A renormalized lower bound for the spin-1 XXZ chain with single-ion anisotropy

Each site n ∈ ℤ has a spin Sₙ of length 1 (ħ = 1), and

H = Σₙ [SˣₙSˣₙ₊₁ + SʸₙSʸₙ₊₁ + 0.25 SᶻₙSᶻₙ₊₁ − (Sᶻₙ)²].

Bound the ground-state energy per site, e, by consistent marginals that a matrix-product tensor compresses.

Bounds are rounded outwards (lower ones down, upper ones up). Gaps come from the printed numbers.

Turning every second spin by π about y makes the summand −SˣₙSˣₙ₊₁ + SʸₙSʸₙ₊₁ − 0.25 SᶻₙSᶻₙ₊₁ − (Sᶻₙ)², and all below is in that frame. Take the matrix-product state with A(+) = [[−4, −3], [−3, −1]], A(0) = [[5, 0], [0, −3]] and A(−) = [[−4, 3], [3, −1]]. On the entries 11, 12, 22 of a symmetric M, its transfer map M → ΣAMAᵀ is [[57, 0, 18], [0, 11, 0], [18, 0, 11]], with leading eigenvalue 34 + √853 ≈ 63.21. Contracting with the fixed point [[0.744, 0], [0, 0.256]] (shown rounded) on both sides gives ⟨SˣₙSˣₙ₊₁⟩ = 0.7178, ⟨SʸₙSʸₙ₊₁⟩ = −0.2933, ⟨SᶻₙSᶻₙ₊₁⟩ = 0.3041 and ⟨(Sᶻₙ)²⟩ = 0.6314, so e ≤ −1.718. Bond dimension χ = 48 gives e ≤ −1.741. The best product state found has −1.563, which puts the correlation energy at about 0.178. Gaps to −1.741, in brackets below, are fractions of that.

Minimizing the energy over density matrices of a window whose left and right marginals agree gives e ≥ −2.172 on 2 sites (242%), −1.815 on 3 (42%), −1.815 on 4 (42%) and −1.770 on 5 (16%), the last in 2 s.

Beyond four sites, keep only ω = (1⊗W⊗1)ρ(1⊗W⊗1)ᵀ, of side 9χ², where W sends the inner spins to the product of their matrices: ++ → [[25, 15], [15, 10]], +0 → [[−20, 9], [−15, 3]], +− → [[7, −9], [9, −8]], 0+ → [[−20, −15], [9, 3]], 00 → [[25, 0], [0, 9]], 0− → [[−20, 15], [−9, 3]], −+ → [[7, 9], [−9, −8]], −0 → [[−20, −9], [15, 3]], −− → [[25, −15], [−15, 10]], and so on. If R and L multiply in one more spin's matrix on the right and on the left, the next length's ω′ ⪰ 0 has tr_right ω′ = (1⊗R)ω(1⊗R)ᵀ and tr_left ω′ = (L⊗1)ω(L⊗1)ᵀ. The state is also averaged over the rotation by π about z and the rotation by π about x, which the four-site ρ must respect. The true state meets all these conditions whatever the tensor, so each entry below is a lower bound on e. A column ends when it stalls, closes the gap or grows costly.

sites | side of ρ | the tensor above | a χ = 3 tensor with energy −1.728
6 | 729 | −1.770 (16%), 0.2 s | −1.770 (16%), 2 s
8 | 6561 | −1.764 (13%), 0.4 s | −1.759 (10%), 3 s
12 | 3¹² | −1.763 (12%), 0.6 s | −1.756 (8.4%), 8 s
16 | 3¹⁶ | −1.763 (12%), 0.8 s | −1.755 (7.9%), 17 s
24 | 3²⁴ | not run | −1.755 (7.9%), 30 s

Compression leaves a gap of 0.014 at best in this table, 2.1 times smaller than the 0.029 of five full sites. A random χ = 2 tensor gives −1.790 (28%) on 12 sites. Altogether −1.755 ≤ e ≤ −1.741. The lower bound comes from the table's entry for 24 sites and χ = 3, and the upper from the state with χ = 48, by separate certificates that are not printed.

uncertified mean, in the turned frame | optimum on 24 sites, χ = 3 | a trial state of large χ
SˣₙSˣₙ₊₁ | 0.5213 | 0.4996
SʸₙSʸₙ₊₁ | −0.4832 | −0.4996
SᶻₙSᶻₙ₊₁ | 0.3767 | 0.3626
(Sᶻₙ)² | 0.6560 | 0.6516